A local energy with a node for a well with exponential walls

(a) A particle on the line has H = −d²/dx² + V with V = 2e^(−3x) + 4e^(2x) (ħ²/2m = 1). E₀ < E₁ < … are its levels. Bound the excited level E₁.
(b) As in (a), with V = 2e^(−3x) + 9e^(2x).

Bounds are rounded outwards (lower ones down, upper ones up). Gaps and percentages come from the rounded numbers as printed.

(a) Put y = e^(−x) > 0, so that y′ = −y and V = 2y³ + 4/y².

Let ξ = P exp(−∫W dx) have one node. States that vanish at ξ's node form a subspace of codimension one, on which Barta's argument works on each side, so E₁ ≥ inf U with U = Hξ/ξ = V + W′ − W² + (2WP′ − P″)/P. W is chosen to cancel the pole, and primes mean d/dx.

Take P = y − 1 and W = 2/y − 5y/2. Then
  2WP′ − P″ = 5y² − y − 4 = (5y + 4)(y − 1)
  V + W′ − W² = 2y³ − 25y²/4 + 5y/2 + 10 + 2/y
  U = 2y³ − 25y²/4 + 15y/2 + 14 + 2/y
  y(U − 1221/64) = 2y⁴ − 25y³/4 + 15y²/2 − 325y/64 + 2 = (y − 5/4)²[2(y − 5/16)² + 135/128] + 3/64 ≥ 0
so E₁ ≥ 1221/64 > 19.07.

Take P = y − 1 and W = −3y + 2/3 + 11/(6y). Then
  2WP′ − P″ = 6y² − 7y/3 − 11/3 = (6y + 11/3)(y − 1)
  V + W′ − W² = 2y³ − 9y² + 7y + 95/9 − 11/(18y) + 23/(36y²)
  U = 2y³ − 9y² + 13y + 128/9 − 11/(18y) + 23/(36y²)
  y²(U − 319/16) = 2y⁵ − 9y⁴ + 13y³ − 823y²/144 − 11y/18 + 23/36 = (y − 7/12)²[2y(y − 9/5)² + (8/15)(y − 11/6)² + 31y/1800 + 8/135] + 41y/10368 + 17/1944 ≥ 0
so E₁ ≥ 319/16 > 19.93.

Upper bound. The eigenvalues of H on any two-dimensional subspace, its Ritz values, lie above E₀ and E₁ in turn. Take φ = y⁵ e^(−5y) and the orthogonal χ = (y − 1)φ. Matrix elements are taken as (g, Hh) = ∫(g′h′ + Vgh). Averaging over the normalized φ², ⟨yⁿ⁺¹⟩/⟨yⁿ⟩ = (n + 10)/10, so ⟨1/y²⟩ = 25/18, ⟨1/y⟩ = 10/9, ⟨y⟩ = 1, ⟨y²⟩ = 11/10, ⟨y³⟩ = 33/25, ⟨y⁴⟩ = 429/250 and ⟨y⁵⟩ = 3003/1250. Then
  (φ, Hφ) = ⟨2y³ + 25y² − 50y + 25 + 4/y²⟩ = 66/25 + 55/2 − 50 + 25 + 50/9 = 4813/450
  (φ, Hχ) = ⟨2y⁴ + 23y³ − 80y² + 80y − 25 + 4/y − 4/y²⟩ = 429/125 + 759/25 − 88 + 80 − 25 + 40/9 − 50/9 = −359/1125
  (χ, Hχ) = ⟨2y⁵ + 21y⁴ − 108y³ + 171y² − 110y + 29 − 8/y + 4/y²⟩ = 3003/625 + 9009/250 − 3564/25 + 1881/10 − 110 + 29 − 80/9 + 50/9 = 3839/1875
  ‖χ‖² = ⟨y² − 2y + 1⟩ = 11/10 − 2 + 1 = 1/10
The Ritz values solve (E − 4813/450)(E − 7678/375) = 257762/253125, so E₀ ≤ 70133/4500 − √((22003/4500)² + 257762/253125) < 10.60 and E₁ ≤ 70133/4500 + √((22003/4500)² + 257762/253125) < 20.58.

So 19.93 ≤ E₁ ≤ 20.58, a gap of 6.7% of the spacing E₁ − E₀ (9.65). Numerically (uncertified) E₁ ≈ 20.151. On the same scale the lower bounds 19.07 and 19.93 miss it by 11% and 2.3%, and the upper by 4.4%.

(b) Put y = e^(−x) > 0, so that y′ = −y and V = 2y³ + 9/y².

Take P = y − 6/5 and W = 3/y − 5y/2. Then
  2WP′ − P″ = 5y² − y − 6 = (5y + 5)(y − 6/5)
  V + W′ − W² = 2y³ − 25y²/4 + 5y/2 + 15 + 3/y
  U = 2y³ − 25y²/4 + 15y/2 + 20 + 3/y
  y(U − 207/8) = 2y⁴ − 25y³/4 + 15y²/2 − 47y/8 + 3 = 2(y² − 25y/16 + 1/4)² + (207/128)(y − 4/3)² ≥ 0
so E₁ ≥ 207/8 > 25.87.

Upper bound. Take φ = y⁶ e^(−5y) and the orthogonal χ = (y − 6/5)φ. Averaging over the normalized φ², ⟨yⁿ⁺¹⟩/⟨yⁿ⟩ = (n + 12)/10, so ⟨1/y²⟩ = 10/11, ⟨1/y⟩ = 10/11, ⟨y⟩ = 6/5, ⟨y²⟩ = 39/25, ⟨y³⟩ = 273/125, ⟨y⁴⟩ = 819/250 and ⟨y⁵⟩ = 3276/625. Then
  (φ, Hφ) = ⟨2y³ + 25y² − 60y + 36 + 9/y²⟩ = 546/125 + 39 − 72 + 36 + 90/11 = 21381/1375
  (φ, Hχ) = ⟨2y⁴ + 113y³/5 − 95y² + 114y − 216/5 + 9/y − 54/(5y²)⟩ = 819/125 + 30849/625 − 741/5 + 684/5 − 216/5 + 90/11 − 108/11 = −2241/6875
  (χ, Hχ) = ⟨2y⁵ + 101y⁴/5 − 3178y³/25 + 241y² − 936y/5 + 1521/25 − 108/(5y) + 324/(25y²)⟩ = 6552/625 + 82719/1250 − 867594/3125 + 9399/25 − 5616/25 + 1521/25 − 216/11 + 648/55 = 229197/68750
  ‖χ‖² = ⟨y² − 12y/5 + 36/25⟩ = 39/25 − 72/25 + 36/25 = 3/25
The Ritz values solve (E − 21381/1375)(E − 76399/2750) = 1674027/1890625, so E₀ ≤ 119161/5500 − √((33637/5500)² + 1674027/1890625) < 15.48 and E₁ ≤ 119161/5500 + √((33637/5500)² + 1674027/1890625) < 27.86.

So 25.87 ≤ E₁ ≤ 27.86, a gap of 17% of the spacing E₁ − E₀ (12.0). Numerically (uncertified) E₁ ≈ 27.391. On the same scale the lower bound misses it by 13%, and the upper by 3.9%.